Temple and Schur bounds for Fe₃ as a sulfide-bridged linear trimer

All 3 sites are Fe²⁺ (s = 2). H = Σ J Sᵢ·Sⱼ over 3 bonds (model values, cm⁻¹):
J = 150 on 1–3
J = 100 on 1–2
J = 70 on 2–3
Bound E(S), the lowest energy of total spin S, and find the ground state's spin.

Bounds are rounded outwards (lower ones down, upper ones up), and the terms of Schur's sum are rounded up. Errors and differences come from the printed numbers.

With S(…) summing spins, H is H₀ = 150 S₁·S₃ + 70 S(1,3)·S₂ plus V = 30 S₁·S₂. If S(1,3) has spin a, H₀ has Kambe's levels ε = 40 a(a+1) + 35 S(S+1) − 1110. Also 30 S₁·S₂ ≥ −30×2×(2 + 1) = −180.

By Weyl, a sector's nth level is at least its nth ε − 180; ρ is this bound for n = 2. Its first Kambe state has ⟨H⟩ = η ≥ E, where each bond of V adds J × projection factors × the dot product of the groups it joins. V's squared elements w to other states follow from 6j symbols, and only nonzero ones are listed. Temple gives E ≥ η − Σw/(ρ − η) if η < ρ. The Schur complement gives E ≥ L if L < ρ and Σ w/(ε − 180 − L) ≤ η − L.

S = 1, 3 multiplets: a = 1 at ε = −960, 2 at −800, 3 at −560.
  η = −960 + 30×(1/2)×(−3) = −1005, and ρ = −980.
  To a = 2 at −800: w = 30²×63/20 = 2835
  Temple: E ≥ −1005 − 2835/25 ≥ −1118.4.
  Schur: L = −1047.2 works, as 2835/67.2 ≤ 42.188 ≤ 42.2.

S = 0, 1 multiplet: a = 2 at ε = −870.
  η = −870 + 30×(1/2)×(−6) = −960, which is E.

S = 2, 5 multiplets: a = 0 at ε = −900, 1 at −820, 2 at −660, 3 at −420, …
  η = −900 + 0 = −900, and ρ = −1000.
  To a = 1 at −820: w = 30²×12 = 10800
  Temple fails, as η ≥ ρ.
  Schur: L = −1065.4 works, as 10800/65.4 ≤ 165.14 ≤ 165.4.

Diagonalization certifies −1024.51 ≤ E(1) ≤ −1024.50. Errors from that upper end, relative to η − E ≈ −1005 + 1024.5 = 19.5, with Schur and Ritz keeping the lowest Kambe states exactly:
  Weyl: ≥ −1140 (592%)
  Temple: ≥ −1118.4 (482%)
  1 state: ≥ −1047.2 (116%), ≤ −1005 (100%)
  2 states: ≥ −1024.62 (0.62%), ≤ −1024.02 (2.5%)
With the true second level, about −862.92, in place of ρ, Temple's formula would give −1005 − 2835/142.08 ≈ −1024.95, an error of 2.3%.

For other spins Weyl gives E(3) ≥ −790 from a = 1, E(4) ≥ −350 from a = 2, E(5) ≥ 240 from a = 3, and no less for the rest. That leaves S = 1 and 2 open. With every sector diagonalized, E(1) ≤ −1024.5 and any other spin has E ≥ −985.53, so 1 is lowest, by at least 38.97 cm⁻¹.